Young-diagram inequalities for an SU(3) strip with four sites, one triangle and one pendant site per cell

For each n ∈ ℤ, the sites aₙ, bₙ, cₙ and dₙ have three states (colours), P swaps two sites, and

H = Σₙ [3 [P(aₙ, bₙ) + P(aₙ, dₙ) + P(dₙ, aₙ₊₁) + P(aₙ, aₙ₊₁)] + 2 P(bₙ, cₙ)].

Bound the ground-state energy per cell, e, in exact rationals.

Bounds and percentage ranges are rounded outwards (lower ends down, upper ends up), but values after ≈ are rounded to the nearest. The gap and percentages come from the printed bounds.

Averaged over n, let x = ⟨P(aₙ, bₙ)⟩, y = ⟨P(aₙ, dₙ) + P(dₙ, aₙ₊₁)⟩/2, z = ⟨P(aₙ, aₙ₊₁)⟩ and u = ⟨P(bₙ, cₙ)⟩, so that e = 3x + 6y + 3z + 2u. A block here is two groups of sites, with one coupling inside each and one between them. The sum P(A) of all swaps in a group equals Σ(column − row) over the boxes of its Young diagram, which has at most three rows and is written by row lengths. The swaps across are P(A; B) = P(A ∪ B) − P(A) − P(B), and α⊗β → γ gives the diagrams of A, B and A ∪ B. A block's lowest level, averaged over its images under the lattice's symmetries, is a linear inequality on the means, and a linear program combines these.

Single bonds give x ≥ −1, y ≥ −1, z ≥ −1 and u ≥ −1, so e ≥ −3 − 6 − 3 − 2 = −14. Such blocks of three gain nothing in x, y, z and u alone.

Blocks of four sites:
- P(d₁, b₂, d₂; a₂) is least for [21]⊗[1] → [211], at −2 − 0 = −2, so x + 2y ≥ −2 (the last optimum had −3).
- P(b₁, d₁, a₂; a₁) is least for [21]⊗[1] → [211], at −2 − 0 = −2, so x + y + z ≥ −2 (was −3).
- P(d₁, d₂, a₃; a₂) is least for [21]⊗[1] → [211], at −2 − 0 = −2, so 2y + z ≥ −2 (was −3).
Then e = (x + 2y) + 2(x + y + z) + (2y + z) + 2u ≥ −2 − 4 − 2 − 2 = −10. An optimal point is x = −2/3, y = −2/3, z = −2/3, u = −1.

Blocks of five sites:
- P(d₁, b₂, d₂, a₃; a₂) is least for [22]⊗[1] → [221], at −2 − 0 = −2, tied with [31]⊗[1] → [311], so x + 2y + z ≥ −2 (was −8/3).
Then e = 3(x + 2y + z) + 2u ≥ −6 − 2 = −8. An optimal point is x = −1/2, y = −3/4, z = 0, u = −1. Such blocks of six gain nothing in x, y, z and u alone.

Bring in the uncoupled p = ⟨P(cₙ, dₙ) + P(dₙ, cₙ₊₁)⟩/2, q = ⟨P(aₙ, cₙ)⟩, r = ⟨P(bₙ, dₙ) + P(dₙ, bₙ₊₁)⟩/2 and t = ⟨P(dₙ, dₙ₊₁)⟩, which must cancel in the end:
- P(a₁, d₁, b₂, d₂, a₃; a₂) is least for [32]⊗[1] → [321], at 0 − 2 = −2, tied with [41]⊗[1] → [411], so x + 2y + 2z ≥ −2.
- 3P(d₁, c₂, d₂; a₂, b₂) + P(d₁, c₂, d₂) + 3P(a₂, b₂) is least for [21]⊗[11] → [221], at 3(−2 − 0 + 1) + 0 + 3×(−1) = −6, tied with [21]⊗[2] → [221] and [3]⊗[11] → [311], so 3x + 6y + 3u + 2p + 3q + 6r + t ≥ −6.
- 3P(d₁, b₂, d₂; a₂) − P(d₁, b₂, d₂) is least for [21]⊗[1] → [211], at 3(−2 − 0) − 0 = −6, tied with [3]⊗[1] → [31], so 3x + 6y − 2r − t ≥ −6.
- 2P(a₁, c₁; b₁) − P(a₁, c₁) is least for [11]⊗[1] → [111], at 2(−3 + 1) − (−1) = −3, tied with [2]⊗[1] → [21], so 2x + 2u − q ≥ −3.
- 2P(a₁, a₂; d₁) − P(a₁, a₂) is least for [11]⊗[1] → [111], at 2(−3 + 1) − (−1) = −3, tied with [2]⊗[1] → [21], so 4y − z ≥ −3.
- −3P(d₁, a₂, d₂; c₂) + P(d₁, a₂, d₂) is least for [111]⊗[1] → [211], at −3(−2 + 3) + (−3) = −6, tied with [21]⊗[1] → [31] and [3]⊗[1] → [4], so 2y − 6p − 3q + t ≥ −6.
- P(d₁, a₂, a₃, d₃; d₂) is least for [22]⊗[1] → [221], at −2 − 0 = −2, tied with [31]⊗[1] → [311], so y + t ≥ −1.
Then e = (627/401)(x + 2y + 2z) + (36/401)(3x + 6y + 3u + 2p + 3q + 6r + t) + (108/401)(3x + 6y − 2r − t) + (72/401)(2x + 2u − q) + (51/401)(4y − z) + (12/401)(2y − 6p − 3q + t) + (60/401)(y + t) + (550/401)u ≥ −1254/401 − 216/401 − 648/401 − 216/401 − 153/401 − 72/401 − 60/401 − 550/401 = −3169/401 ≈ −7.9027. An optimal point is x = −168/401, y = −304/401, z = −13/401, u = −1, p = 251/401, q = 65/401, r = 175/802, t = −97/401.

All two-group blocks of up to six among nine consecutive sites (ordered a₁, b₁, c₁, d₁, a₂, …), with 23 unknowns, give e ≥ −739/94 ≈ −7.8617 from 9 inequalities, a separate certificate that is not printed. The uncoupled p, q, r and t were picked with hindsight, by trying subsets of the means in this program's certificate.

From above, take products of antisymmetrized blocks. A swap is −1 inside one, and between blocks its mean is the chance of equal colours. Periods of 1, 2 and 3 cells were searched.
- Single sites, repeated every two cells: give colour 1 to a₁, c₁, b₂, colour 2 to b₁, d₁, c₂, d₂ and colour 3 to a₂. Then x = 0, y = 0, z = 0 and u = 0, so e ≤ 0.
- Pairs, repeated every three cells: antisymmetrize b₁c₁ in colours {1, 2}, d₁a₂ in colours {1, 2}, b₂c₂ in colours {1, 3}, a₃d₃ in colours {1, 2} and b₃c₃ in colours {1, 3}; give colour 3 to a₁, d₂. Then x = (0 + 2×1/4)/3 = 1/6, y = (−2×1 + 4×0)/6 = −1/3, z = (2×0 + 1/2)/3 = 1/6 and u = −1, so e ≤ −3.
- Up to three sites, repeated every three cells: antisymmetrize a₁d₁a₂ in a singlet, b₁c₁ in colours {1, 2}, b₂c₂ in colours {1, 2}, d₂a₃d₃ in a singlet and b₃c₃ in colours {1, 2}. Then x = 1/3, y = (−4×1 + 2×1/3)/6 = −5/9, z = (−1 + 2×1/3)/3 = −1/9 and u = −1, so e ≤ −14/3 ≈ −4.6667.

Numerically, weighted clusters of 9 sites certify e ≥ −7.020 (0.7 s for the best cluster tried), and a matrix-product state of bond dimension 32 certifies e ≤ −6.558 (7 s). The gap between the rational bounds −739/94 (from all two-group blocks) and −14/3 is 3.195, about 28% of the best upper bound's depth below the infinite-temperature energy of 14/3. By the numerical bounds, the rational lower bound's own error is 26 to 41% of that gap.

The matrix-product state has x = −0.2972, y = −0.5607, z = −0.1463, u = −0.9321, p = 0.4435, q = 0.1673, r = 0.4191 and t = 0.2025 (uncertified). Its excess over −3169/401, which includes its own error, is the sum of each inequality's slack times its multiplier:

inequality | slack | multiplier | product
x + 2y + 2z ≥ −2 | 0.2888 | 627/401 | 0.4516
3x + 6y + 3u + 2p + 3q + 6r + t ≥ −6 | 3.0539 | 36/401 | 0.2742
3x + 6y − 2r − t ≥ −6 | 0.7035 | 108/401 | 0.1895
2x + 2u − q ≥ −3 | 0.3741 | 72/401 | 0.0672
4y − z ≥ −3 | 0.9035 | 51/401 | 0.1149
2y − 6p − 3q + t ≥ −6 | 1.9182 | 12/401 | 0.0574
y + t ≥ −1 | 0.6418 | 60/401 | 0.0960
u ≥ −1 | 0.0679 | 550/401 | 0.0931

These products, from the rounded means, add up to 1.3439.